Stability against breakup of charges (+4, −1, −1, −2) of masses (5, 2, 2, 1)

Four point charges move in continuous three-dimensional space, with H = Σ pᵢ²/2mᵢ + Σᵢ<ⱼ qᵢqⱼ/rᵢⱼ and ħ = 1. Particles 1 to 4 have charges +4, −1, −1, −2 and masses 5, 2, 2, 1. E is the bottom of the spectrum, at zero total momentum, with identical particles symmetric in space. Labels such as 12 name groups of particles. Is there a bound state, and by how much?

All bounds are rounded outwards (lower ones down, upper ones up). Percentages come from the printed numbers and, except the first trial function's, are rounded down.

By the HVZ theorem the continuum starts at the lowest breakup into two fragments. A trial energy proves binding only against lower bounds on those. A fragment with no attraction counts as 0, and a pair with attraction −g/r and ν = 1/mᵢ + 1/mⱼ has −g²/(2ν). Triples are bounded below by a verified local energy (Barta) or by their pairs. Upper bounds come from Gaussians or from their own breakups. Rounded outwards:
12, 13: g = 4, ν = 0.7, energy [−11.429, −11.428]
14: g = 8, ν = 1.2, energy [−26.667, −26.666]
123: [−19.673, −19.628], at least 71% below its pair 12
124, 134: [−31.247, −31.178], at least 16% below its pair 14

The breakups, up to symmetry, are:
fragments | their charges | energy
124 + 3 | +1, −1 | [−31.247, −31.178]
14 + 23 | +2, −2 | [−26.667, −26.666]
123 + 4 | +2, −2 | [−19.673, −19.628]
12 + 34 | +3, −3 | [−11.429, −11.428]
234 + 1 | −4, +4 | 0
The lowest is 124 + 3. If the lowest breakup has oppositely charged fragments, their 1/r tail binds them. Here every breakup is of that type. So the system is bound whatever a trial function gives.

A first trial function is exp(−Σ aᵢⱼrᵢⱼ²), with a₁₂ = a₁₃ = 2.8, a₁₄ = 12 and the rest zero. Its kinetic energy is (3/2)Σaν ≈ (3/2)(2 × 2.8 × 0.7 + 12 × 1.2) ≈ 27.5. Each ⟨1/r⟩ is √(8/(πΩ)), where Ω is the pair's resistance in a network of conductances aᵢⱼ: Ω₁₂ = Ω₁₃ = 0.3571, Ω₁₄ = 0.08333, Ω₂₃ = 0.7143, Ω₂₄ = Ω₃₄ = 0.4405. The potential energy is −8 × 2.670 − 8 × 5.528 + 1.888 + 4 × 2.404 ≈ −54.1. The total, about −26.6, is 15% short of −31.247.

Sums of such Gaussians, symmetrized and with every aᵢⱼ locally optimized as a random search adds terms, under a growing cap on their widths, give in ball arithmetic the upper bounds U. Margins are relative, and rounded down.
Gaussians | U | margin below −31.247 | below −31.178 (no proof) | seconds
1 | −27.5 | −12.0% | −11.8% | 0.02
3 | −31.9 | 2.08% | 2.31% | 0.05
8 | −33.1 | 5.93% | 6.16% | 0.2
20 | −33.363 | 6.77% | 7.00% | 0.8
60 | −33.404 | 6.90% | 7.13% | 2.0
200 | −33.406 | 6.90% | 7.14% | 9.0

U first passes −31.247 with three Gaussians. The system is bound, by at least 2.15. A separate splitting of H into triples gives E ≥ −33.82, so the binding energy is at most 2.65.

In the last trial state (⟨1/r⟩ is rounded so as to raise the energy, and ⟨r⟩ is uncertified):
pairs | qᵢqⱼ | ⟨1/r⟩ | ⟨r⟩ | ⟨r⟩ of the pair alone
12, 13 | −4 | 3.9536 | 0.418 | 0.263
14 | −8 | 6.0777 | 0.254 | 0.225
23 | +1 | 2.3015 | 0.605 | –
24, 34 | +2 | 2.7840 | 0.503 | –